Exactly solvable pieces for the spin-1/2 Heisenberg model on the line graph of the ruby lattice, J = (1, 1, 1, 1)

Spins 1/2 sit on the infinite line graph of the ruby lattice (a site on each of its bonds, with two sites joined if those bonds meet). Its 2D cell has twelve sites (A1 to A6, B1 to B6), and B5(−1,0) is B5 shifted by (−1,0) cells. Each cell's 36 bonds form four symmetry classes:
class 1, J₁ = 1: A1–B1, A1–B2, A2–B5(−1,0), A2–B6, A3–B1, A3–B2, A4–B3, A4–B4(0,1), A5–B3(0,−1), A5–B4, A6–B5, A6–B6(1,0) (making squares)
class 2, J₂ = 1: A1–B3, A1–B6, A2–B1, A2–B3(−1,0), A3–B4, A3–B5, A4–B2, A4–B6(0,1), A5–B1, A5–B5(0,−1), A6–B2, A6–B4(1,0) (making dodecagons)
class 3, J₃ = 1: A1–A2, A1–A4, A2–A5(−1,1), A3–A5, A3–A6, A4–A6(−1,1) (making hexagons)
class 4, J₄ = 1: B1–B4, B1–B6, B2–B3, B2–B5, B3–B5, B4–B6 (making triangles)
H = Σ J Sᵢ·Sⱼ counts each bond once, with ħ = 1. Bound the ground-state energy per site, e.

Decimal bounds are rounded outwards (lower ones down, upper ones up). Gaps and percentages come from the printed numbers.

Let cₖ be the mean of ⟨S·S⟩ over class k. The classes have 1, 1, 1/2 and 1/2 bonds per site, so e = c₁ + c₂ + (1/2)c₃ + (1/2)c₄. An operator inequality on a small piece, averaged over its symmetry copies, constrains c₁, c₂, c₃ and c₄ in any state. Minimizing e under such constraints gives a lower bound. A piece's sites are numbered as listed, and a sum of spins shares its letter with its quantum number.

Single bonds allow −3/4 ≤ c₁, c₂, c₃, c₄ ≤ 1/4, so e ≥ −9/4, with the optimum c = (−3/4, −3/4, −3/4, −3/4).

Stars.
(a) On the six-arm star {A1, A2, A4, B1, B2, B3, B6}, K = S₂+…+S₇ and T = S₁+K give S₁·K = (1/2)T(T+1) − (1/2)K(K+1) − 3/8, with minimum −2 at (K, T) = (3, 5/2) (next −3/2 at (2, 3/2), then −1 at (1, 1/2)). Its bonds 1–4, 1–5 (class 1), 1–6, 1–7 (class 2) and 1–2, 1–3 (class 3) give 2c₁ + 2c₂ + 2c₃ ≥ −2, which the last optimum's −9/2 violates.
(b) The six-arm star {B1, A1, A2, A3, A5, B4, B6} has the levels of (a). Its bonds 1–2, 1–4 (class 1), 1–3, 1–5 (class 2) and 1–6, 1–7 (class 4) give 2c₁ + 2c₂ + 2c₄ ≥ −2, which the last optimum's −9/2 violates.
By (a) and (b), e = (1/4)(2c₁ + 2c₂ + 2c₃) + (1/4)(2c₁ + 2c₂ + 2c₄) ≥ −1/2 − 1/2 = −1, now at c = (−1/4, −1/4, −1/2, −1/2).

Simplices.
(c) On the triangle {A5, B1, B4}, T = S₁+S₂+S₃ gives S₁·S₂ + S₁·S₃ + S₂·S₃ = (1/2)T(T+1) − 9/8, with minimum −3/4 at T = 1/2 (next 3/4 at 3/2). Its bonds 1–3 (class 1), 1–2 (class 2) and 2–3 (class 4) give c₁ + c₂ + c₄ ≥ −3/4, which the last optimum's −1 violates.
(d) The triangle {A1, A2, B6} has the levels of (c). Its bonds 2–3 (class 1), 1–3 (class 2) and 1–2 (class 3) give c₁ + c₂ + c₃ ≥ −3/4, which the last optimum's −1 violates.
By (c) and (d), e = (1/2)(c₁ + c₂ + c₄) + (1/2)(c₁ + c₂ + c₃) ≥ −3/8 − 3/8 = −3/4, now at c = (0, −1/2, −1/4, −1/4).

Complete multipartite pieces gain nothing, as c = (0, −1/2, −1/4, −1/4) still satisfies all 6 inequalities kept for these pieces, which aren't listed here.

Pieces with weighted inner bonds.
(e) On the bow tie {A1, B1, B6, B2, B3}, K = S₂+S₃, L = S₄+S₅, M = K+L and T = S₁+M give 2S₁·M + S₄·S₅ + S₂·S₃ = T(T+1) − M(M+1) + (1/2)L(L+1) + (1/2)K(K+1) − 9/4, with minimum −5/2 at (K, L, M, T) = (0, 1, 1, 1/2) and (1, 1, 2, 3/2) (next −3/2 at (0, 0, 0, 1/2) and (1, 1, 1, 1/2)), up to swapping like groups of sites. Its bonds 1–2, 1–4 (class 1), 1–3, 1–5 (class 2) and 2–3, 4–5 (class 4), counted with their weights, give 4c₁ + 4c₂ + 2c₄ ≥ −5/2, which the last optimum's −5/2 just meets.
(f) On the 5-site piece {B1, B4, A3, A5, B6}, K = S₁+S₂, L = S₃+S₄+S₅ and T = K+L give 2K·L + 5S₁·S₂ = T(T+1) − L(L+1) + (3/2)K(K+1) − 15/4, with minimum −15/4 at (K, L, T) = (0, 1/2, 1/2), (0, 3/2, 3/2) and (1, 3/2, 1/2) (next −3/4 at (1, 1/2, 1/2) and (1, 3/2, 3/2)). Its bonds 1–3, 2–4 (class 1), 1–4, 2–3 (class 2) and 1–2, 1–5, 2–5 (class 4), counted with their weights, give 4c₁ + 4c₂ + 9c₄ ≥ −15/4, which the last optimum's −17/4 violates.
(g) On the 7-site piece {A1, A2, B1, B6, A4, B2, B3}, K = S₂+S₃+S₄, L = S₅+S₆+S₇, M = K+L and T = S₁+M give 3S₁·M + S₅·S₆ + S₅·S₇ + S₆·S₇ + S₂·S₃ + S₂·S₄ + S₃·S₄ = (3/2)T(T+1) − (3/2)M(M+1) + (1/2)L(L+1) + (1/2)K(K+1) − 27/8, with minimum −9/2 at (K, L, M, T) = (1/2, 1/2, 1, 1/2), (1/2, 3/2, 2, 3/2) and (3/2, 3/2, 3, 5/2) (next −3 at (1/2, 3/2, 1, 1/2) and (3/2, 3/2, 2, 3/2)), up to swapping like groups of sites. Its four class-1, four class-2, two class-3 and two class-4 bonds, counted with their weights, give 8c₁ + 8c₂ + 6c₃ + 2c₄ ≥ −9/2, which the last optimum's −6 violates.
By (e), (f) and (g), e = (5/84)(4c₁ + 4c₂ + 2c₄) + (1/42)(4c₁ + 4c₂ + 9c₄) + (1/12)(8c₁ + 8c₂ + 6c₃ + 2c₄) ≥ −25/168 − 5/56 − 3/8 = −103/168, now at c = (−3/14, −9/28, 1/42, −5/28).

Trial states give upper bounds.
Put B1, B2, B3, B4, B5 and B6 down and A1, A2, A3, A4, A5 and A6 up in every cell. Then 12 of 12, 12 of 12, 0 of 6 and 0 of 6 bonds are antiparallel, so c = (−1/4, −1/4, 1/4, 1/4) and e ≤ −1/4 = −0.25.
Or isolate the squares {A1, A3, B1, B2}, {A2, A6(−1,0), B6, B5(−1,0)} and {A4, A5(0,1), B3, B4(0,1)}, repeated in every cell. Rotation-averaged ground states make all other bonds vanish. On {A1, A3, B1, B2}, K = S₁+S₂, L = S₃+S₄ and T = K+L give K·L = (1/2)T(T+1) − (1/2)L(L+1) − (1/2)K(K+1), with minimum −2 at (K, L, T) = (1, 1, 0). So e ≤ (−3 × 2)/12 = −1/2 = −0.5.

Each row keeps the pieces above it, except in the last column. Gaps run from the exact fractions above to the −1/2 of the product of pieces, relative to its magnitude.
pieces added | inequalities kept for these pieces (the strongest for each left side) | e ≥ | gap | e ≥ from these and single bonds
single bonds | 8 | −2.2500 | 350% | −2.2500
stars | 27 | −1.0000 | 100% | −1.0000
simplices | 4 | −0.7500 | 50% | −0.7500
complete multipartite pieces | 6 | −0.7500 | 50% | −1.5000
pieces with weighted inner bonds | 147 | −0.6131 | 23% | −0.6131
The last column also rests on:
  4c₁ ≥ −2, from equal weights on the square {A1, A3, B1, B2} (opposite corners first)
  2c₂ + c₃ + c₄ ≥ −2, from equal weights on the square {A1, B1, A2, B6} (opposite corners first)
  for complete multipartite pieces, e = (1/4)(4c₁) + (1/2)(2c₂ + c₃ + c₄) ≥ −1/2 − 1 = −3/2
Of the inequalities kept in all rows together, 175 aren't printed above, as no bound in the table needs them.

So −0.6131 ≤ e ≤ −0.5000. The product of pieces, with c = (−1/2, 0, 0, 0), leaves slack 1/2 in (e), 7/4 in (f) and 1/2 in (g). Multiplied by 5/84, 1/42 and 1/12, that is 26%, 37% and 37% of the gap of 19/168. With e ≤ −1/2, single bonds and the lettered inequalities force c₃ ≥ −0.700; c₄ ≥ −0.450.